A particle in a polyomino of 20 squares

· · A · ·
B C D E F
G H I J K
L M N O P
Q R S · T

A to T are unit squares. Bound the lowest eigenvalue λ of the continuum −∇² in the lettered region, with ψ = 0 on its walls. Where is the coarse lower bound's slack?

Bounds are rounded outwards (lower ones down, upper ones up). Gaps come from the printed bounds.

Enlarging the region lowers λ, so the enclosing 5×5 box gives λ ≥ π²(1/25 + 1/25) ≥ 0.7895. Rounding it into a disc of the same area 20 also lowers it (Faber–Krahn), so λ ≥ 2.4048²π/20 ≥ 0.9084. Along a wall-to-wall chord of length ℓ, the kinetic energy is at least π²/ℓ² per unit probability. Summed over the axis-parallel chords through a point, 1/ℓ² is 1/25 + 1/25 = 2/25 in D, I and N; 1/25 + 1/16 = 41/400 in B, C, F, G, H, K, L, M and P; 1/25 + 1/9 = 34/225 in E, J, O and S; 1/16 + 1/9 = 25/144 in Q and R; 1/25 + 1 = 26/25 in A; 1/16 + 1 = 17/16 in T. So λ ≥ 2π²/25 ≥ 0.7895.

The inscribed 5×3 rectangle BCDEFGHIJKLMNOP gives λ ≤ 34π²/225 ≤ 1.492. A better trial state mixes the normalized ground states of two rectangles, each extended by zero: u₁ on BCDEFGHIJKLMNOP (5×3, level 1.492) and u₂ on BCDGHILMNQRS (3×4, level 1.714). Where they overlap, (∫uᵢuⱼ, ∫∇uᵢ·∇uⱼ) is (0.652, 0.661) for u₁u₂. These are rounded to the safe side, and ψ = 5u₁ + 3u₂ has ∫ψ² ≥ 53.56 and ∫|∇ψ|² ≤ 72.556, so λ ≤ 1.355.

Hersch's method gives each shared edge its own number p, and adds p∫ψ² over that edge to the energy on one side and −p∫ψ² on the other, which changes nothing in total. Each square then separates into intervals with these Robin coefficients at their ends (∞ at walls), and λ is at least the lowest square's level. The table gives each interval's two coefficients and its ground state, with rounded constants and coordinates measured within the square, and adds up the exact levels, each rounded down.

square | x ends: ground state | y ends: ground state | level ≥
A | (∞, ∞): sin(πx) | (−2.96, ∞): sinh(2.94(1−y)) | 9.869 − 8.665 = 1.204
B | (∞, −0.85): sin(0.661x) | (−0.75, ∞): sin(0.845(1−y)) | 0.436 + 0.713 = 1.149
C | (0.85, −0.37): sin(0.377x + 0.42) | (−0.64, ∞): sin(1.00(1−y)) | 0.142 + 1.005 = 1.147
D | (0.37, 0.5): cos(0.898x − 0.39) | (−0.59, 2.96): sin(0.587(1−y) + 0.20) | 0.807 + 0.344 = 1.151
E | (−0.5, 0.93): sinh(0.175(1−x) + 0.19) | (−0.57, ∞): sin(1.09(1−y)) | −0.031 + 1.184 = 1.153
F | (−0.93, ∞): sin(0.455(1−x)) | (−0.66, ∞): sin(0.976(1−y)) | 0.207 + 0.953 = 1.160
G | (∞, −0.83): sin(0.702x) | (0.05, 0.75): cos(0.809y − 0.062) | 0.492 + 0.654 = 1.146
H | (0.83, −0.11): cos(0.710x − 0.86) | (0.11, 0.64): cos(0.806y − 0.14) | 0.503 + 0.650 = 1.153
I | (0.11, 0.32): cos(0.637x − 0.17) | (0.23, 0.59): cos(0.861y − 0.26) | 0.405 + 0.742 = 1.147
J | (−0.32, 0.98): sin(0.532(1−x) + 0.50) | (0.37, 0.57): cos(0.929y − 0.38) | 0.282 + 0.863 = 1.145
K | (−0.98, ∞): sin(0.244(1−x)) | (0.56, 0.66): cos(1.05y − 0.49) | 0.059 + 1.103 = 1.162
L | (∞, −0.8): sin(0.759x) | (0.82, −0.05): cos(0.759y − 0.82) | 0.576 + 0.575 = 1.151
M | (0.8, 0.01): cos(0.799x − 0.79) | (0.84, −0.11): cos(0.714y − 0.87) | 0.637 + 0.509 = 1.146
N | (−0.01, 0.72): cos(0.751x + 0.013) | (1.37, −0.23): sin(0.769y + 0.51) | 0.564 + 0.590 = 1.154
O | (−0.72, 0.74): sinh(0.714(1−x) + 2.0) | (∞, −0.37): sin(1.29y) | −0.510 + 1.668 = 1.158
P | (−0.74, ∞): sin(0.861(1−x)) | (2.96, −0.56): sin(0.638y + 0.21) | 0.740 + 0.407 = 1.147
Q | (∞, −0.78): sin(0.795x) | (∞, −0.82): sin(0.722y) | 0.631 + 0.520 = 1.151
R | (0.78, 0.06): cos(0.828x − 0.76) | (∞, −0.84): sin(0.682y) | 0.685 + 0.464 = 1.149
S | (−0.06, ∞): sin(1.53(1−x)) | (∞, −1.37): sinh(1.09y) | 2.345 − 1.196 = 1.149
T | (∞, ∞): sin(πx) | (∞, −2.96): sinh(2.94y) | 9.869 − 8.665 = 1.204

Hence λ ≥ 1.145, set by J. Subdividing tightens this. Each row below uses the optimal p on its grid for the lower bound, and Rayleigh–Ritz with piecewise biquadratic functions for the upper one. Graded parts grow as 1:3:5:… from both ends.

parts per side | numbers p | functions | lower | upper | gap/upper | time
1 | 29 | 59 | 1.150 | 1.205 | 4.6% | 9 ms
2 equal | 138 | 277 | 1.168 | 1.199 | 2.6% | 20 ms
4 equal | 596 | 1193 | 1.182 | 1.197 | 1.3% | 60 ms
8 equal | 2472 | 4945 | 1.1890 | 1.1952 | 0.52% | 0.2 s
8 graded | 2472 | 4945 | 1.1914 | 1.1946 | 0.27% | 0.2 s
16 graded | 10064 | 20129 | 1.19360 | 1.19450 | 0.075% | 1.3 s

The certificate's 1.145 closes 83% of the gap between Faber–Krahn's 0.9084 and the upper bound 1.19450.

With undivided squares, the best p makes all 20 levels equal, and their Lagrange multipliers act as probabilities. On the best trial state the 20 inequalities have a total slack of 1.19450 − 1.150 ≈ 0.045. The shares, uncertified, are:

square | multiplier | trial probability | slack
I | 18.7% | 19.1% | 1.5%
H | 14.6% | 15.5% | 0.5%
M | 12.3% | 12.7% | 1.3%
N | 12.4% | 11.8% | 45.9%
J | 10.3% | 9.9% | 0.6%
D | 6.6% | 6.2% | 25.0%
C | 3.9% | 4.1% | 2.8%
O | 4.1% | 3.9% | 6.7%
G | 3.0% | 3.2% | <0.1%
E | 3.2% | 3.1% | 2.0%
L | 2.7% | 2.8% | <0.1%
R | 2.5% | 2.3% | 0.7%
K | 1.6% | 1.6% | 0.1%
S | 1.4% | 1.2% | 6.4%
B | 0.7% | 0.8% | <0.1%
P | 0.7% | 0.6% | 3.6%
Q | 0.6% | 0.6% | <0.1%
A | 0.2% | 0.1% | 2.4%
the other two together | 0.5% | 0.5% | 0.5%